# Decoupling the two spins with squares of Cholesky vectors: 6 electrons in 5 orbitals of maleimide with its N–H10 bond stretched to 1.20 Å

Maleimide (C₄H₃NO₂, SMILES O=C1C=CC(=O)N1, with its heavy atoms numbered from the left), with its N–H10 bond stretched from 1.01 to 1.20 Å. Bond lengths in Å: C2–N 1.38. We keep 6 electrons in 5 localized RHF/6-31G orbitals, and freeze the other 44. Filled in the mean field: 1 = σ(C2–N), 2 = σ(N–H10), 3 = p(N). Empty: 4 = σ*(N–H10), 5 = σ*(C2–N). The exchange integrals (pq|pq) listed below are rounded up, to keep the repulsion positive.

H = Σ h_pq E_pq + ½ Σ (pq|rs) (E_pq E_rs − δ_qr E_ps), where E_pq = a†_p↑ a_q↑ + a†_p↓ a_q↓. It is defined by these rounded integrals, in units of 5 millihartree, with h_pq = h_qp and (pq|rs) = (qp|rs) = (rs|pq). Any others are zero.
h11 = −744, h22 = −679, h33 = −626, h44 = −489, h55 = −481, h12 = −41, h14 = 2, h15 = 92, h24 = −110, h25 = 9, h45 = −3
(11|11) = 156, (11|22) = 93, (11|33) = 109, (11|44) = 84, (11|55) = 139, (22|22) = 141, (22|33) = 103, (22|44) = 127, (22|55) = 88, (33|33) = 118, (33|44) = 91, (33|55) = 100, (44|44) = 129, (44|55) = 80, (55|55) = 136
(12|12) = 5, (13|13) = 11, (14|14) = 5, (15|15) = 34, (23|23) = 10, (24|24) = 34, (25|25) = 5, (34|34) = 4, (35|35) = 5, (45|45) = 4
(11|12) = 4, (11|14) = −4, (11|15) = −10, (11|24) = 25, (11|25) = −7, (11|45) = 1, (22|12) = 5, (22|14) = 5, (22|15) = −22, (22|24) = 14, (22|25) = 1, (22|45) = 1, (33|12) = 4, (33|14) = −1, (33|15) = −23, (33|24) = 27, (33|25) = −1, (33|45) = 4, (44|12) = 2, (44|14) = 5, (44|15) = −20, (44|25) = 2, (44|45) = 2, (55|12) = 3, (55|14) = −4, (55|15) = −2, (55|24) = 24, (55|25) = −6, (55|45) = 2
(12|14) = 3, (12|15) = −3, (12|24) = 4, (12|25) = −3, (12|45) = −3, (13|23) = 5, (13|34) = 2, (13|35) = −5, (14|24) = −2, (14|25) = −2, (14|45) = −3, (15|24) = −11, (15|25) = −1, (15|45) = −3, (23|34) = 5, (23|35) = −2, (24|25) = −1, (24|45) = 2, (25|45) = 3, (34|35) = −1

Proved bounds are rounded outwards, and the gaps between them come from the printed numbers. Means, estimates and other approximate numbers below are rounded one at a time, so a list of them can miss its exact total in the last digit, and one that shows as zero may just be small. The bounds and gains that are used to compare choices come from unrounded coefficients, so a proof with rounded ones can differ from them. Choices that are combined are tuned again together, so their gains do not simply add.

The aim is to bound the lowest energy E of 6 electrons from below. Every level has a state with three electrons of each spin. One spin then has 10 states, against 100 for both together. So the plan is to pay for the repulsion between opposite spins with squares, and to solve what is left for each spin exactly.

## A trial state

H is small enough to diagonalize numerically, so we use the ground state and its energy to choose a short trial state, allowing up to seven configurations and 26 determinants in all. For an upper bound, mix these configurations, where |↑↓220⟩ means a†_1↑ a†_2↓ a†_3↑ a†_3↓ a†_4↑ a†_4↓ acting on the vacuum, and so on:
φ1 = |22200⟩
φ2 = |20220⟩
φ3 = |02202⟩
φ4 = |↑↑2↓↓⟩ − 2|↑↓2↑↓⟩ + |↑↓2↓↑⟩ + |↓↑2↑↓⟩ − 2|↓↑2↓↑⟩ + |↓↓2↑↑⟩
φ5 = |↑↓220⟩ − |↓↑220⟩
φ6 = |00222⟩
φ7 = |22002⟩
The determinant |22200⟩ has the energy −2·744 − 2·679 − 2·626 + 156 + 141 + 118 + 4·93 + 4·109 + 4·103 − 2·5 − 2·11 − 2·10 = −2515. By the Slater–Condon rules, the lower triangle of ⟨φi|H + 2515|φj⟩ is
φ1: 0
φ2: 34, 296
φ3: 34, 0, 462
φ4: −66, −48, −48, 4842
φ5: 4, −56, 0, −66, 698
φ6: 0, 34, 34, −66, −2, 764
φ7: 5, 0, 11, 0, 0, 0, 332
Take ψ = 100 φ1 − 11 φ2 − 7 φ3 + φ4 − φ5 + φ6 − φ7. Then ⟨ψ|H + 2515|ψ⟩ = −72880 and ⟨ψ|ψ⟩ = 10186, so E ≤ −2515 − 72880/10186 ≤ −2522.15.

## The repulsion between the spins

For one spin, let δn1 be the occupation of orbital 1 less its value in φ1, let T12 = a†_1 a_2 + a†_2 a_1, and so on, and let X_pq be δn_p for p = q and T_pq for p < q. Then
H = −1025 + H↑ + H↓ + C, with C = Σ (pq|rs) X_pq↑ X_rs↓.
Here H↑ has all the terms that act only on up electrons, along with the mean field of the down electrons in φ1, and likewise H↓. Eliminate δn5, since the δn add up to zero, and factorize C by Cholesky's method, each time taking the largest remaining diagonal element among the T that excite φ1. With the vectors rounded, and their weights lowered to keep the rest positive,
C = 33.8 L1↑ L1↓ + 30.2 L2↑ L2↓ + 4.9 L3↑ L3↓ + 4.8 L4↑ L4↓ + 3.9 L5↑ L5↓ + 3.7 L6↑ L6↓ + C′
L1 = T15 − 0.24 δn1 − 0.59 δn2 − 0.62 δn3 − 0.53 δn4 − 0.09 T12 − 0.32 T24 − 0.03 T25 − 0.09 T45
L2 = T24 − 0.05 δn1 − 0.54 δn2 − 0.12 δn3 − 0.97 δn4 + 0.1 T12 − 0.07 T14 − 0.01 T15 − 0.04 T25 + 0.03 T45
L3 = T35 − T13 − 0.4 T23 − 0.2 T34
L4 = T25 − 0.26 δn1 + 1.17 δn2 + 0.86 δn3 + 1.28 δn4 − 0.6 T12 − 0.42 T14 − 0.02 T24 + 0.6 T45
L5 = T14 − 0.16 δn1 + 2.55 δn2 + 1.12 δn3 + 2.38 δn4 + 0.5 T12 − 0.01 T15 + 0.02 T24 − 0.02 T25 − 0.43 T45
L6 = T34 + 0.27 T13 + 1.21 T23 − 0.01 T35
Exact elimination shows that the matrix of C′ is positive too, so C′ is a sum of more such terms.

## The plain squares

The square (L↑ + L↓)² shows that L↑ L↓ ≥ −½ L↑² − ½ L↓². Using this for every term cancels the repulsion within each spin too, and leaves each spin the one-electron operator
F = −788.5 − 133.5 δn1 − 102.5 δn2 − 40 δn3 + 27 δn4 + 81 δn5 − 20.5 T12 − 6.5 T15 + 9.5 T24 − T25 + 8 T45
Its lowest eigenvalue, rounded down and checked in exact arithmetic, gives Onsager's bound, E ≥ −1025 − 2·789.41 = −2603.82, which is about 81.67 below the upper bound. In φ1, each T_ia from a filled to an empty orbital has ⟨T_ia²⟩ = 1, so these squares have the mean Σ (ia|ia) = 5 + 34 + 34 + 5 + 4 + 5 = 87.

## Squares that nearly vanish

Let A be the anti-Hermitian partner of L, with a†_i a_a − a†_a a_i in place of each such T_ia, and no other terms. Then L + A annihilates φ1. For any w > 0 and any y,
w |L↑ + y A↑ + L↓/4w|² = ½ L↑ L↓ + w |L↑ + y A↑|² + L↓²/16w,
where |B|² = B†B, and the same square with the spins exchanged pays for the other half. The plain square has w = ¼ and y = 0. With y near 1, a larger w lowers φ1 less, but lowers the state that L excites more. Suppose that L has the weight K, and that the state excited by its first T lies Δ above φ1 in F. If nothing else mattered, the best values would be w = √(Δ² + K²)/4K and y = Δ/√(Δ² + K²), and would raise the bound by K + Δ − √(Δ² + K²).

That estimate takes each vector alone, and ignores all other states and terms. The last column is what each really adds to those above it, with every w and y tuned (computed, not proved).

| vector | K | Δ | estimated w | estimated gain | computed gain |
| --- | --- | --- | --- | --- | --- |
| L1 | 33.8 | 214.5 | 1.6 | 31.15 | 31.43 |
| L2 | 30.2 | 129.5 | 1.1 | 26.73 | 23.85 |
| L3 | 4.9 | 121 | 6.2 | 4.80 | 5.40 |
| L4 | 4.8 | 183.5 | 9.6 | 4.74 | 4.37 |
| L5 | 3.9 | 160.5 | 10.3 | 3.85 | 4.54 |
| L6 | 3.7 | 67 | 4.5 | 3.60 | 4.43 |

Treat L1, L2, L3, L4, L5 and L6, and keep the plain squares for the rest. Each spin is then left with the matrix F − Σ K (w |L + y A|² + L²/16w − ½ L²). Rounding can spoil the best w and y, so for a proof we tune them three times, with different safety margins, and keep the best rounded set.
Tuning gives (w, y) = (0.99, 0.92) for L1, (w, y) = (0.69, 1) for L2, (w, y) = (1.41, 1.06) for L3, (w, y) = (1.32, 1.01) for L4, (w, y) = (1.28, 1.11) for L5 and (w, y) = (1.03, 1.18) for L6. With one spin's occupations written in a row, the lowest diagonal elements of its matrix are then about
11100: −751.9, 11010: −745.5, 10110: −734.9, 01110: −697.6, 11001: −704.1, 10011: −713.0, 01011: −707.6, 00111: −696.1
Its lowest eigenvector has a weight of about 0.98 on the mean field, and its lowest eigenvalue is at least −752.44. So E ≥ −1025 − 2·752.44 = −2529.88.

The lower bound is at most 7.73 below the upper bound. Evaluating each nonnegative part in ψ shows where that slack lies.

| part | slack |
| --- | --- |
| the squares for L1 | 1.07 |
| the squares for L2 | 1.17 |
| the squares for L3 | 0.51 |
| the squares for L4 | 0.55 |
| the squares for L5 | 0.59 |
| the squares for L6 | 0.84 |
| the plain squares for the rest of C | 1.37 |
| each spin's matrix, above its lowest eigenvalue | 1.62 |
| rounding of the total and of the rows above | 0.01 |

We also tried measuring each X in the squares from a new centre, found by a numerical search. A proof with the new centres raises the bound by only about 1.00, so keep the simpler one.

## Result

So −2529.88 ≤ E ≤ −2522.15 is proved for this Hamiltonian. The window is 7.73 wide (about 39 millihartree), against the 7.15 by which the upper bound lies below the mean-field determinant. Diagonalizing in floating point gives E ≈ −2522.43, which isn't part of the proof.

# The same method for 6 electrons in 5 orbitals of maleimide with its N–H10 bond stretched to 1.75 Å

Maleimide (C₄H₃NO₂, SMILES O=C1C=CC(=O)N1, with its heavy atoms numbered from the left), with its N–H10 bond stretched from 1.01 to 1.75 Å. Bond lengths in Å: C2–N 1.38. We keep 6 electrons in 5 localized RHF/6-31G orbitals, and freeze the other 44. Filled in the mean field: 1 = σ(C2–N), 2 = σ(N–H10), 3 = p(N). Empty: 4 = σ*(N–H10), 5 = σ*(C2–N). The exchange integrals (pq|pq) listed below are rounded up, to keep the repulsion positive.

H = Σ h_pq E_pq + ½ Σ (pq|rs) (E_pq E_rs − δ_qr E_ps), where E_pq = a†_p↑ a_q↑ + a†_p↓ a_q↓. It is defined by these rounded integrals, in units of 5 millihartree, with h_pq = h_qp and (pq|rs) = (qp|rs) = (rs|pq). Any others are zero.
h11 = −722, h22 = −610, h33 = −608, h44 = −458, h55 = −467, h12 = −57, h14 = 22, h15 = 86, h24 = −123, h25 = 18, h45 = −7
(11|11) = 153, (11|22) = 87, (11|33) = 108, (11|44) = 74, (11|55) = 137, (22|22) = 121, (22|33) = 97, (22|44) = 104, (22|55) = 83, (33|33) = 117, (33|44) = 78, (33|55) = 100, (44|44) = 113, (44|55) = 70, (55|55) = 135
(12|12) = 5, (13|13) = 11, (14|14) = 5, (15|15) = 33, (23|23) = 11, (24|24) = 32, (25|25) = 5, (34|34) = 4, (35|35) = 5, (45|45) = 4
(11|12) = 10, (11|14) = −10, (11|15) = −9, (11|24) = 25, (11|25) = −9, (11|45) = 2, (22|12) = 4, (22|14) = 3, (22|15) = −21, (22|24) = 21, (22|45) = 2, (33|12) = 7, (33|14) = −6, (33|15) = −22, (33|24) = 29, (33|25) = −3, (33|45) = 4, (44|12) = −1, (44|14) = 5, (44|15) = −16, (44|24) = −3, (44|45) = 2, (55|12) = 8, (55|14) = −9, (55|15) = −1, (55|24) = 25, (55|25) = −7, (55|45) = 1
(12|14) = 1, (12|15) = −3, (12|24) = 6, (12|25) = −4, (12|45) = −2, (13|23) = 6, (13|34) = 1, (13|35) = −5, (14|24) = −5, (14|25) = −1, (14|45) = −3, (15|24) = −10, (15|25) = 1, (15|45) = −4, (23|34) = 5, (23|35) = −3, (24|25) = −2, (24|45) = 2, (25|45) = 2, (34|35) = −1

The aim is to bound the lowest energy E of 6 electrons from below. Every level has a state with three electrons of each spin. One spin then has 10 states, against 100 for both together.

## A trial state

H is small enough to diagonalize numerically, so we use the ground state and its energy to choose a short trial state, allowing up to seven configurations and 26 determinants in all. For an upper bound, mix these configurations, where |↑↓220⟩ means a†_1↑ a†_2↓ a†_3↑ a†_3↓ a†_4↑ a†_4↓ acting on the vacuum, and so on:
φ1 = |22200⟩
φ2 = |20220⟩
φ3 = |02202⟩
φ4 = |↑↓220⟩ − |↓↑220⟩
φ5 = |↑↑2↓↓⟩ − |↑↓2↑↓⟩ − |↓↑2↓↑⟩ + |↓↓2↑↑⟩
φ6 = |2↑2↓0⟩ − |2↓2↑0⟩
φ7 = |02220⟩
The determinant |22200⟩ has the energy −2·722 − 2·610 − 2·608 + 153 + 121 + 117 + 4·87 + 4·108 + 4·97 − 2·5 − 2·11 − 2·11 = −2375. By the Slater–Condon rules, the lower triangle of ⟨φi|H + 2375|φj⟩ is
φ1: 0
φ2: 32, 182
φ3: 33, 0, 456
φ4: 10, −72, 0, 488
φ5: −38, −36, −36, −24, 1458
φ6: 0, −48, 0, 10, 18, 220
φ7: 5, 5, 4, −84, 6, −2, 396
Take ψ = 100 φ1 − 19 φ2 − 7 φ3 − 5 φ4 + 2 φ5 − 4 φ6 − 2 φ7. Then ⟨ψ|H + 2375|ψ⟩ = −101726 and ⟨ψ|ψ⟩ = 10512, so E ≤ −2375 − 101726/10512 ≤ −2384.67.

## The repulsion between the spins

For one spin, let δn1 be the occupation of orbital 1 less its value in φ1, let T12 = a†_1 a_2 + a†_2 a_1, and so on, and let X_pq be δn_p for p = q and T_pq for p < q. Then
H = −975 + H↑ + H↓ + C, with C = Σ (pq|rs) X_pq↑ X_rs↓.
Eliminate δn5, since the δn add up to zero, and factorize C by Cholesky's method, each time taking the largest remaining diagonal element among the T that excite φ1. With the vectors rounded, and their weights lowered to keep the rest positive,
C = 32.7 L1↑ L1↓ + 28.8 L2↑ L2↓ + 4.9 L3↑ L3↓ + 4.8 L4↑ L4↓ + 3.7 L5↑ L5↓ + 3.7 L6↑ L6↓ + C′
L1 = T15 − 0.24 δn1 − 0.61 δn2 − 0.64 δn3 − 0.45 δn4 − 0.09 T12 − 0.3 T24 + 0.03 T25 − 0.12 T45
L2 = T24 − 0.08 δn1 − 0.34 δn2 − 0.08 δn3 − 1.12 δn4 + 0.18 T12 − 0.17 T14 − 0.01 T15 − 0.06 T25 + 0.03 T45
L3 = T35 − T13 − 0.6 T23 − 0.2 T34
L4 = T25 − 0.39 δn1 + 1.44 δn2 + 0.92 δn3 + 1.13 δn4 − 0.74 T12 − 0.27 T14 + 0.45 T45
L5 = T14 − 0.5 δn1 + 3.2 δn2 + δn3 + 2.61 δn4 + 0.24 T12 − 0.01 T15 − 0.03 T24 − 0.59 T45
L6 = T34 + 0.01 T13 + 1.16 T23 − 0.01 T35
Exact elimination shows that the matrix of C′ is positive too, so C′ is a sum of more such terms.

## The plain squares

The square (L↑ + L↓)² shows that L↑ L↓ ≥ −½ L↑² − ½ L↓². Using this for every term cancels the repulsion within each spin too, and leaves each spin the one-electron operator
F = −742 − 129.5 δn1 − 87 δn2 − 38 δn3 − 25 δn4 + 82 δn5 − 23 T12 − 3 T14 − 7 T15 + 14 T24 − 0.5 T25 + 9 T45
Its lowest eigenvalue, rounded down and checked in exact arithmetic, gives Onsager's bound, E ≥ −975 − 2·745.83 = −2466.66, which is about 81.99 below the upper bound. In φ1, each T_ia from a filled to an empty orbital has ⟨T_ia²⟩ = 1, so these squares have the mean Σ (ia|ia) = 5 + 33 + 32 + 5 + 4 + 5 = 84.

## Squares that nearly vanish

The last column is what each really adds to those above it, with every w and y tuned (computed, not proved).

| vector | K | Δ | estimated w | estimated gain | computed gain |
| --- | --- | --- | --- | --- | --- |
| L1 | 32.7 | 211.5 | 1.6 | 30.19 | 27.36 |
| L2 | 28.8 | 62 | 0.6 | 22.44 | 15.61 |
| L3 | 4.9 | 120 | 6.1 | 4.80 | 4.70 |
| L4 | 4.8 | 169 | 8.8 | 4.73 | 1.93 |
| L5 | 3.7 | 104.5 | 7.1 | 3.63 | 4.41 |
| L6 | 3.7 | 13 | 0.9 | 3.18 | 0.81 |

Treat L1, L2, L3, L4 and L5, and keep the plain squares for the rest.
Tuning gives (w, y) = (0.66, 0.94) for L1, (w, y) = (0.31, 0.81) for L2, (w, y) = (0.48, 1.03) for L3, (w, y) = (0.54, 0.87) for L4 and (w, y) = (0.43, 1.54) for L5. With one spin's occupations written in a row, the lowest diagonal elements of its matrix are then about
11100: −714.4, 11010: −716.8, 10110: −693.4, 01110: −650.5, 11001: −624.6, 01101: −591.0, 10011: −610.7, 01011: −607.8
Its lowest eigenvector has a weight of about 0.00 on the mean field, and its lowest eigenvalue is at least −718.84. So E ≥ −975 − 2·718.84 = −2412.68.

The lower bound is at most 28.01 below the upper bound.

| part | slack |
| --- | --- |
| the squares for L1 | 2.82 |
| the squares for L2 | 5.10 |
| the squares for L3 | 1.39 |
| the squares for L4 | 1.46 |
| the squares for L5 | 2.14 |
| the plain squares for the rest of C | 5.65 |
| each spin's matrix, above its lowest eigenvalue | 9.44 |
| rounding of the total and of the rows above | 0.01 |

## Recentring

Each spin can now move away from the mean field without paying for the repulsion between the two spins' displacements. To make it pay, measure each X from a new centre x. Then
C = Σ (pq|rs) [(X↑ − x)_pq (X↓ − x)_rs + x_pq (X↑ + X↓ − x)_rs].
Treat the first term as before, with the same A, and give each spin its own linear term and half of the constant. The best centres are the means of the X in the lowest state, or mixture of states, that results.

In the present eigenvector, the largest means are about −1.00 for δn3, 0.98 for δn4 and −0.27 for T45. With every vector treated, and the centres tuned to suit, going back to the plain square would lose about 2.09 for L6 (computed, not proved). So treat L6 too. For that choice, a numerical search leads to the centres −0.01 for δn1, −0.08 for δn2, −0.08 for δn3, 0.16 for δn4, 0.01 for δn5, 0.05 for T12, −0.01 for T14, 0.04 for T24, 0.01 for T25 and −0.03 for T45.
Tuning gives (w, y) = (0.84, 0.93) for L1, (w, y) = (0.39, 0.82) for L2, (w, y) = (0.62, 0.99) for L3, (w, y) = (0.83, 1.03) for L4, (w, y) = (0.42, 1) for L5 and (w, y) = (0.36, 0.83) for L6. With one spin's occupations written in a row, the lowest diagonal elements of its matrix are then about
11100: −711.2, 11010: −709.1, 10110: −697.8, 01110: −641.5, 11001: −627.3, 10011: −630.3, 01011: −620.2, 00111: −611.4
Its lowest eigenvector has a weight of about 0.00 on the mean field, and its lowest eigenvalue is at least −711.56. So E ≥ −975 − 2·711.56 = −2398.12.

The lower bound is at most 13.45 below the upper bound.

| part | slack |
| --- | --- |
| the squares for L1 | 1.96 |
| the squares for L2 | 2.88 |
| the squares for L3 | 1.10 |
| the squares for L4 | 1.02 |
| the squares for L5 | 1.36 |
| the squares for L6 | 1.64 |
| the plain squares for the rest of C | 2.08 |
| each spin's matrix, above its lowest eigenvalue | 1.40 |
| rounding of the total and of the rows above | 0.01 |

## Result

So −2398.12 ≤ E ≤ −2384.67 is proved for this Hamiltonian. The window is 13.45 wide (about 67 millihartree), against the 9.67 by which the upper bound lies below the mean-field determinant. Diagonalizing in floating point gives E ≈ −2385.12, which isn't part of the proof.

# The same method for 6 electrons in 5 orbitals of maleimide with its N–H10 bond stretched to 2.65 Å

Maleimide (C₄H₃NO₂, SMILES O=C1C=CC(=O)N1, with its heavy atoms numbered from the left), with its N–H10 bond stretched from 1.01 to 2.65 Å. Bond lengths in Å: C2–N 1.38. We keep 6 electrons in 5 localized RHF/6-31G orbitals, and freeze the other 44. Filled in the mean field: 1 = σ(C2–N), 2 = σ(N–H10), 3 = p(N). Empty: 4 = σ*(N–H10), 5 = σ*(C2–N). The exchange integrals (pq|pq) listed below are rounded up, to keep the repulsion positive.

H = Σ h_pq E_pq + ½ Σ (pq|rs) (E_pq E_rs − δ_qr E_ps), where E_pq = a†_p↑ a_q↑ + a†_p↓ a_q↓. It is defined by these rounded integrals, in millihartree, with h_pq = h_qp and (pq|rs) = (qp|rs) = (rs|pq). Any others are zero.
h11 = −3461, h22 = −2970, h33 = −2977, h44 = −1975, h55 = −2299, h12 = −412, h14 = 262, h15 = 408, h24 = −650, h25 = 146, h45 = −68
(11|11) = 720, (11|22) = 435, (11|33) = 523, (11|44) = 307, (11|55) = 667, (22|22) = 564, (22|33) = 487, (22|44) = 409, (22|55) = 425, (33|33) = 579, (33|44) = 314, (33|55) = 502, (44|44) = 488, (44|55) = 288, (55|55) = 675
(12|12) = 38, (13|13) = 44, (14|14) = 35, (15|15) = 161, (23|23) = 65, (24|24) = 145, (25|25) = 27, (34|34) = 12, (35|35) = 24, (45|45) = 14
(11|12) = 87, (11|14) = −81, (11|15) = −32, (11|24) = 112, (11|25) = −50, (11|45) = 11, (22|12) = 20, (22|14) = −18, (22|15) = −106, (22|24) = 144, (22|25) = −15, (22|45) = 17, (33|12) = 51, (33|14) = −58, (33|15) = −106, (33|24) = 146, (33|25) = −31, (33|45) = 25, (44|12) = −17, (44|14) = 34, (44|15) = −57, (44|24) = −32, (44|25) = −4, (44|45) = 10, (55|12) = 76, (55|14) = −76, (55|15) = −5, (55|24) = 121, (55|25) = −42, (55|45) = 6
(12|14) = −10, (12|15) = −13, (12|24) = 27, (12|25) = −27, (12|45) = −8, (13|23) = 30, (13|34) = 1, (13|35) = −20, (14|15) = 9, (14|24) = −42, (14|25) = −1, (14|45) = −12, (15|24) = −48, (15|25) = 19, (15|45) = −26, (23|34) = 21, (23|35) = −18, (24|25) = −9, (24|45) = 9, (25|45) = 8, (34|35) = −2

The aim is to bound the lowest energy E of 6 electrons from below. Every level has a state with three electrons of each spin. One spin then has 10 states, against 100 for both together.

## A trial state

H is small enough to diagonalize numerically, so we use the ground state and its energy to choose a short trial state, allowing up to seven configurations and 26 determinants in all. For an upper bound, mix these configurations, where |↑↓220⟩ means a†_1↑ a†_2↓ a†_3↑ a†_3↓ a†_4↑ a†_4↓ acting on the vacuum, and so on:
φ1 = |22200⟩
φ2 = |20220⟩
φ3 = |↑↓220⟩ − |↓↑220⟩
φ4 = |02202⟩
φ5 = |2↑2↓0⟩ − |2↓2↑0⟩
φ6 = |02220⟩
φ7 = |↑22↓0⟩ − |↓22↑0⟩
The determinant |22200⟩ has the energy −2·3461 − 2·2970 − 2·2977 + 720 + 564 + 579 + 4·435 + 4·523 + 4·487 − 2·38 − 2·44 − 2·65 = −11467. By the Slater–Condon rules, the lower triangle of ⟨φi|H + 11467|φj⟩ is
φ1: 0
φ2: 145, 822
φ3: 84, −490, 2134
φ4: 161, 0, 0, 2217
φ5: −2, −354, −52, 0, 878
φ6: 35, 38, −624, 14, 20, 1650
φ7: 2, −54, 270, −52, 332, 232, 1126
Take ψ = 100 φ1 − 27 φ2 − 12 φ3 − 7 φ4 − 12 φ5 − 6 φ6 + 5 φ7. Then ⟨ψ|H + 11467|ψ⟩ = −719367 and ⟨ψ|ψ⟩ = 11440, so E ≤ −11467 − 719367/11440 ≤ −11529.8.

## The repulsion between the spins

For one spin, let δn1 be the occupation of orbital 1 less its value in φ1, let T12 = a†_1 a_2 + a†_2 a_1, and so on, and let X_pq be δn_p for p = q and T_pq for p < q. Then
H = −4753 + H↑ + H↓ + C, with C = Σ (pq|rs) X_pq↑ X_rs↓.
Eliminate δn5, since the δn add up to zero, and factorize C by Cholesky's method, each time taking the largest remaining diagonal element among the T that excite φ1. With the vectors rounded, and their weights lowered to keep the rest positive,
C = 159 L1↑ L1↓ + 129 L2↑ L2↓ + 24 L3↑ L3↓ + 23 L4↑ L4↓ + 22 L5↑ L5↓ + 11 L6↑ L6↓ + C′
L1 = T15 − 0.17 δn1 − 0.63 δn2 − 0.63 δn3 − 0.32 δn4 − 0.08 T12 + 0.06 T14 − 0.3 T24 + 0.12 T25 − 0.16 T45
L2 = T24 − 0.13 δn1 − 0.05 δn2 − 0.04 δn3 − 1.29 δn4 + 0.18 T12 − 0.3 T14 − 0.03 T25 + 0.01 T45
L3 = T25 − 0.21 δn1 + 1.58 δn2 + 0.93 δn3 + 1.59 δn4 − 1.01 T12 − 0.13 T14 + 0.02 T24 + 0.45 T45
L4 = T35 − 0.83 T13 − 0.75 T23 − 0.08 T34
L5 = T14 − 0.4 δn1 + 2.99 δn2 + 1.13 δn3 + 3.04 δn4 − 0.24 T12 − 0.02 T15 − 0.02 T24 − 0.01 T25 − 0.39 T45
L6 = T34 − 0.04 T13 + 1.66 T23 − 0.01 T35
Exact elimination shows that the matrix of C′ is positive too, so C′ is a sum of more such terms.

## The plain squares

The square (L↑ + L↓)² shows that L↑ L↓ ≥ −½ L↑² − ½ L↓². Using this for every term cancels the repulsion within each spin too, and leaves each spin the one-electron operator
F = −3559 − 604 δn1 − 417.5 δn2 − 161 δn3 − 262 δn4 + 438.5 δn5 − 153 T12 − 29.5 T14 − 32 T15 + 88.5 T24 − 6.5 T25 + 31 T45
Its lowest eigenvalue, rounded down and checked in exact arithmetic, gives Onsager's bound, E ≥ −4753 − 2·3662.5 = −12078, which is about 548.2 below the upper bound. In φ1, each T_ia from a filled to an empty orbital has ⟨T_ia²⟩ = 1, so these squares have the mean Σ (ia|ia) = 35 + 161 + 145 + 27 + 12 + 24 = 404.

## Squares that nearly vanish

The last column is what each really adds to those above it, with every w and y tuned (computed, not proved).

| vector | K | Δ | estimated w | estimated gain | computed gain |
| --- | --- | --- | --- | --- | --- |
| L1 | 159 | 1042.5 | 1.7 | 146.9 | 113.9 |
| L2 | 129 | 155.5 | 0.4 | 82.5 | 0.0 |
| L3 | 24 | 856 | 8.9 | 23.7 | 17.6 |
| L4 | 23 | 599.5 | 6.5 | 22.6 | 0.2 |
| L5 | 22 | 342 | 3.9 | 21.3 | 0.3 |
| L6 | 11 | −101 | no room | no room | 5.9 |

Treat L1 and L3, and keep the plain squares for the rest.
Tuning gives (w, y) = (0.59, 1) for L1 and (w, y) = (0.41, 1.06) for L3. With one spin's occupations written in a row, the lowest diagonal elements of its matrix are then about
11100: −3481, 11010: −3593, 10110: −3375, 01110: −3218, 11001: −2968, 01101: −2827, 10011: −2901, 01011: −2942
Its lowest eigenvector has a weight of about 0.00 on the mean field, and its lowest eigenvalue is at least −3596.8. So E ≥ −4753 − 2·3596.8 = −11946.6.

The lower bound is at most 416.8 below the upper bound.

| part | slack |
| --- | --- |
| the squares for L1 | 22.6 |
| the squares for L3 | 8.1 |
| the plain squares for the rest of C | 173.5 |
| each spin's matrix, above its lowest eigenvalue | 212.6 |

## Recentring

Each spin can now move away from the mean field without paying for the repulsion between the two spins' displacements. To make it pay, measure each X from a new centre x.

In the present eigenvector, the largest means are about −1.00 for δn3, 1.00 for δn4 and −0.12 for T45. With every vector treated, and the centres tuned to suit, going back to the plain square would lose about 43.9 for L2, 16.4 for L4, 3.4 for L5 and 0.7 for L6 (computed, not proved). So treat L2 and L4 too. For that choice, a numerical search leads to the centres −0.03 for δn1, −0.11 for δn2, −0.18 for δn3, 0.32 for δn4, 0.11 for T12, −0.05 for T14, −0.01 for T15, 0.14 for T24, −0.01 for T25 and −0.03 for T45.
Tuning gives (w, y) = (0.65, 0.92) for L1, (w, y) = (0.29, 0.59) for L2, (w, y) = (0.58, 1.02) for L3 and (w, y) = (0.51, 0.99) for L4. With one spin's occupations written in a row, the lowest diagonal elements of its matrix are then about
11100: −3453, 11010: −3451, 10110: −3355, 01110: −3099, 11001: −2982, 10101: −2858, 10011: −2934, 01011: −2851
Its lowest eigenvector has a weight of about 0.00 on the mean field, and its lowest eigenvalue is at least −3454.2. So E ≥ −4753 − 2·3454.2 = −11661.4.

The lower bound is at most 131.6 below the upper bound.

| part | slack |
| --- | --- |
| the squares for L1 | 19.9 |
| the squares for L2 | 26.2 |
| the squares for L3 | 6.9 |
| the squares for L4 | 6.1 |
| the plain squares for the rest of C | 62.7 |
| each spin's matrix, above its lowest eigenvalue | 9.7 |
| rounding of the total and of the rows above | 0.1 |

## Result

So −11661.4 ≤ E ≤ −11529.8 is proved for this Hamiltonian. The window is 131.6 millihartree wide, against the 62.8 by which the upper bound lies below the mean-field determinant. Diagonalizing in floating point gives E ≈ −11535.0, which isn't part of the proof.